A particle in a heptomino

A B · C
D E F G

A to G are unit squares. Bound the lowest eigenvalue λ of the continuum −∇² in the lettered region, with ψ = 0 on its walls. How much does λ rise when one square is removed?

Bounds, including those on each rise, are rounded outwards (lower ones down, upper ones up). Gaps and rises come from the printed bounds.

Enlarging the region lowers λ, so the enclosing 4×2 box gives λ ≥ π²(1/16 + 1/4) ≥ 3.084. Rounding it into a disc of the same area 7 also lowers it (Faber–Krahn), so λ ≥ 2.4048²π/7 ≥ 2.595. Along a wall-to-wall chord of length ℓ, the kinetic energy is at least π²/ℓ² per unit probability. Summed over the axis-parallel chords through a point, 1/ℓ² is 1/16 + 1/4 = 5/16 in D, E and G; 1/4 + 1/4 = 1/2 in A and B; 1/16 + 1 = 17/16 in F; 1/4 + 1 = 5/4 in C. So λ ≥ 5π²/16 ≥ 3.084.

The inscribed 2×2 rectangle ABDE gives λ ≤ π²/2 ≤ 4.935. A better trial state mixes the normalized ground states of two rectangles, each extended by zero: u₁ on ABDE (2×2, level 4.935) and u₂ on DEFG (4×1, level 10.49). Where they overlap, (∫uᵢuⱼ, ∫∇uᵢ·∇uⱼ) is (0.360, 1.12) for u₁u₂. These are rounded to the safe side, and ψ = 10u₁ + u₂ has ∫ψ² ≥ 108.2 and ∫|∇ψ|² ≤ 526.39, so λ ≤ 4.865.

Hersch's method gives each shared edge its own number p, and adds p∫ψ² over that edge to the energy on one side and −p∫ψ² on the other, which changes nothing in total. Each square then separates into intervals with these Robin coefficients at their ends (∞ at walls), and λ is at least the lowest square's level. The table gives each interval's two coefficients and its ground state, with rounded constants and coordinates measured within the square, and adds up the exact levels, each rounded down.

square | x ends: ground state | y ends: ground state | level ≥
A | (∞, −0.19): sin(1.44x) | (0.02, ∞): sin(1.58(1−y)) | 2.07 + 2.50 = 4.57
B | (0.19, ∞): sin(1.68(1−x)) | (−0.34, ∞): sin(1.32(1−y)) | 2.83 + 1.73 = 4.56
C | (∞, ∞): sin(πx) | (−2.34, ∞): sinh(2.29(1−y)) | 9.86 − 5.26 = 4.60
D | (∞, −0.16): sin(1.46x) | (∞, −0.02): sin(1.56y) | 2.13 + 2.42 = 4.55
E | (0.16, 2.29): sin(1.21(1−x) + 0.49) | (∞, 0.34): sin(1.76y) | 1.47 + 3.10 = 4.57
F | (−2.29, 1.3): cosh(2.30(1−x) + 0.64) | (∞, ∞): sin(πy) | −5.31 + 9.86 = 4.55
G | (−1.3, ∞): sinh(0.978(1−x)) | (∞, 2.34): sin(2.35y) | −0.96 + 5.53 = 4.57

Hence λ ≥ 4.55, set by D and F. Subdividing tightens this. Each row below uses the optimal p on its grid for the lower bound, and Rayleigh–Ritz with piecewise biquadratic functions for the upper one. Graded parts grow as 1:3:5:… from both ends.

parts per side | numbers p | functions | lower | upper | gap/upper | time
1 | 7 | 15 | 4.57 | 4.77 | 4.2% | 7 ms
2 equal | 42 | 85 | 4.622 | 4.714 | 2.0% | 10 ms
4 equal | 196 | 393 | 4.661 | 4.704 | 0.91% | 30 ms
8 equal | 840 | 1681 | 4.682 | 4.701 | 0.40% | 80 ms
8 graded | 840 | 1681 | 4.6901 | 4.6993 | 0.20% | 80 ms
16 graded | 3472 | 6945 | 4.6962 | 4.6989 | 0.057% | 0.4 s

The certificate's 4.55 closes 91% of the gap between the chords' 3.084 and the upper bound 4.6989.

Removing a square can only raise λ. The same method encloses the new level, here for five of the squares, favouring the well-occupied ones, beside the (uncertified) probability that each held before. Rises are measured from [4.6962, 4.6989].

removed | probability | lower | upper | rise
A | 22% | 8.028 | 8.061 | 70% to 72%
B | 24% | 9.179 | 9.204 | 95% to 96%
D | 23% | 8.481 | 8.522 | 80% to 82%
E, which cuts off ABD | 30% | 9.611 | 9.641 | 104% to 106%
G, which cuts off C | <0.1% | 4.697 | 4.702 | at most 0.13%